Is there a gap in a qubit chain with the moves 0001 ↔ 0010, 0100 ↔ 1000 and 0101 ↔ 1001?

Each site of an infinite chain has the states |0⟩, |1⟩, and H = Σhᵢ, where hᵢ acts on 4 consecutive sites as P₁ + P₂ + P₃ + P₄, with orthogonal projectors on
P₁: |0001⟩ − 2|0010⟩
P₂: 2|0100⟩ − |1000⟩
P₃: 3|0101⟩ − 2|1001⟩
P₄: |1100⟩
Bound Δ, the infimum of the positive spectrum over all finite defects and domain walls between zero-energy states.

All bounds are rounded outwards (lower ones down, upper ones up). The percentage width comes from the printed bounds, as does the percentage after “at least”, which is rounded down.

The moves conserve the count N(1). Up to period 3, the repeating patterns on which no term acts are 0, 1 and 011.

Upper bounds. H maps a finite defect in such patterns only to other shapes and positions of it, and any positive level among these is at least Δ (z is the Bloch phase per step, tried at ±1). A search of hundreds of defects for low levels gave these examples:
- …111 0011010 111…, …111 0011100 111…, …111 01011010 111… and …111 01011100 111… form a closed class, which stays in place. On it 13H = [[26,−6,−6,0], [−6,34,0,−6], [−6,0,18,−6], [0,−6,−6,26]]. Here the lowest level is (26 − 4√13)/13 ≤ 0.8906.
- …111 00 111… and …111 010 111… form a closed class, which stays in place. On it 13H = [[17,−6], [−6,9]]. Here the lowest level is (13 − 2√13)/13 ≤ 0.4453.
- …000 1 000… only hops, in steps of 1. On it 5H = 10 − 4z − 4z⁻¹. At z = 1 this is 2/5.
- …000 111… reaches more than 1000 shapes. Keeping 3, 10, 40, 200, 1000 of them, always adding the narrowest neighbour (widths up to 3, 5, 7, 9, 12), and minimizing ⟨H²⟩/⟨H⟩, which ignores zero modes, gives Δ ≤ 0.184, 0.0734, 0.0653, 0.0646, 0.0645.

On 5 sites, h₁+h₂ splits the strings on which it acts into connected classes. Those with the lowest nonzero levels are:
00001 00010 00100 01000 10000: [[1,−2,0,0,0], [−2,5,−2,0,0], [0,−2,8,−2,0], [0,0,−2,5,−2], [0,0,0,−2,1]]/5, characteristic polynomial x(25x² − 30x + 1)(25x² − 70x + 41), eigenvalues 0, (3 − 2√2)/5, (7 − 2√2)/5, (3 + 2√2)/5, (7 + 2√2)/5
00011 00101 01001 01010 10001 10010: [[13,−26,0,0,0,0], [−26,97,−30,0,0,0], [0,−30,72,0,−26,0], [0,0,0,45,0,−30], [0,0,−26,0,26,−26], [0,0,0,−30,−26,72]]/65, characteristic polynomial x(x − 1)(1625x⁴ − 6500x³ + 7985x² − 2970x + 216), eigenvalues 0, 0.0953, 0.483, 1, 1.52, …
10101 11001: [[9,−6], [−6,17]]/13, characteristic polynomial 13x² − 26x + 9, eigenvalues (13 − 2√13)/13, (13 + 2√13)/13

On 7 sites, h₁+h₂+h₃+h₄ has these classes:
0000001 0000010 0000100 0001000 0010000 0100000 1000000: [[1,−2,0,0,0,0,0], [−2,5,−2,0,0,0,0], [0,−2,9,−4,0,0,0], [0,0,−4,10,−4,0,0], [0,0,0,−4,9,−2,0], [0,0,0,0,−2,5,−2], [0,0,0,0,0,−2,1]]/5, characteristic polynomial (x − 1)(25x² − 50x + 1)(625x⁴ − 3125x³ + 4225x² − 1615x + 18), eigenvalues 0.0115, (5 − 2√6)/5, 0.639, 1, …
the 21 strings connected to 0000011: eigenvalues 0.0270, 0.0683, 0.0801, 0.536, …
the 29 strings connected to 0000111: eigenvalues 0.0359, 0.0505, 0.0938, 0.117, …
the 16 strings connected to 0001111: eigenvalues 0.0339, 0.133, 0.525, 0.621, …
0011100 (and 4 more with this spectrum): 1
0101100 1001100: [[22,−6], [−6,17]]/13, eigenvalues 1, 2
0101101 1001101 (and 2 more with this spectrum): [[9,−6], [−6,4]]/13, eigenvalues 0, 1
0110100 0111000 (and 1 more with this spectrum): [[4,−2], [−2,6]]/5, characteristic polynomial 5x² − 10x + 4, eigenvalues (5 − √5)/5, (5 + √5)/5
0110101 0111001 (and 4 more with this spectrum): [[9,−6], [−6,17]]/13, characteristic polynomial 13x² − 26x + 9, eigenvalues (13 − 2√13)/13, (13 + 2√13)/13

Lower bounds. Let εₘ be the least nonzero level of m consecutive terms with open ends. Terms more than 3 apart commute, so their products are ≥ 0, and ‖h‖ ≤ 1. Squaring the block and adding its translates, as Knabe did, then gives Δ ≥ (mεₘ − 3²)/(m − 3), which no length below makes positive. More flexibly, a semidefinite program makes Σᵢⱼhᵢhⱼ/(m − |i − j|) − γΣhᵢ/m + Y⊗1 − 1⊗Y ≥ 0 on the block, where Y acts on the excited states of m − 1 terms, within each class of strings that they connect. Over all translates Y cancels and only distant products are missing, so H² ≥ γH and Δ ≥ γ.
m | largest matrix | εₘ ≥ | in the class of | unknowns in Y | γ | seconds
4 | 29 | 0.0114 | 0000001 | 207 | 0.0580 | 0.1
5 | 54 | 0.0135 | 00000001 | 862 | 0.0617 | 0.5
6 | 119 | 0.0146 | 000000001 | – | not run | 0.02
7 | 231 | 0.0151 | 0000000001 | – | not run | 0.07

What mattered at m = 5. Each version of that inequality is limited by a worst block state (uncertified), whose products at distance 0, 1, … add up to about the best γ, in units of its energy. With Y = 0 it has 57, 15, 2, 25, 1% of its energy on successive terms, whereas Y forces equal shares.
version | % of its energy in the leading parts of h | products by distance | γ
Y = 0 | P₁: 58, P₃: 40, P₂: 1, P₄: 1 | 1.000, −0.734, 0.365, −1.258, ≈0 | none
no products beyond distance 3 | P₃: 45, P₁: 29, P₂: 26, the rest: <1 | 1.0000, −0.9133, −0.0145, −0.0136 | 0.0586
full | P₃: 46, P₁: 29, P₂: 25, the rest: <1 | 1.0000, −0.9195, −0.0081, −0.0128, 0.0022 | 0.0617

So 0.0617 ≤ Δ ≤ 0.0645, a width of 4.3% of the upper bound. The level ε₇ ≤ 0.0152, with 24.2, 23.9, 1.5, 0.8, 1.5, 23.9, 24.2% of its energy on successive terms, lies at least 75% below Δ: the ends put it inside the bulk gap.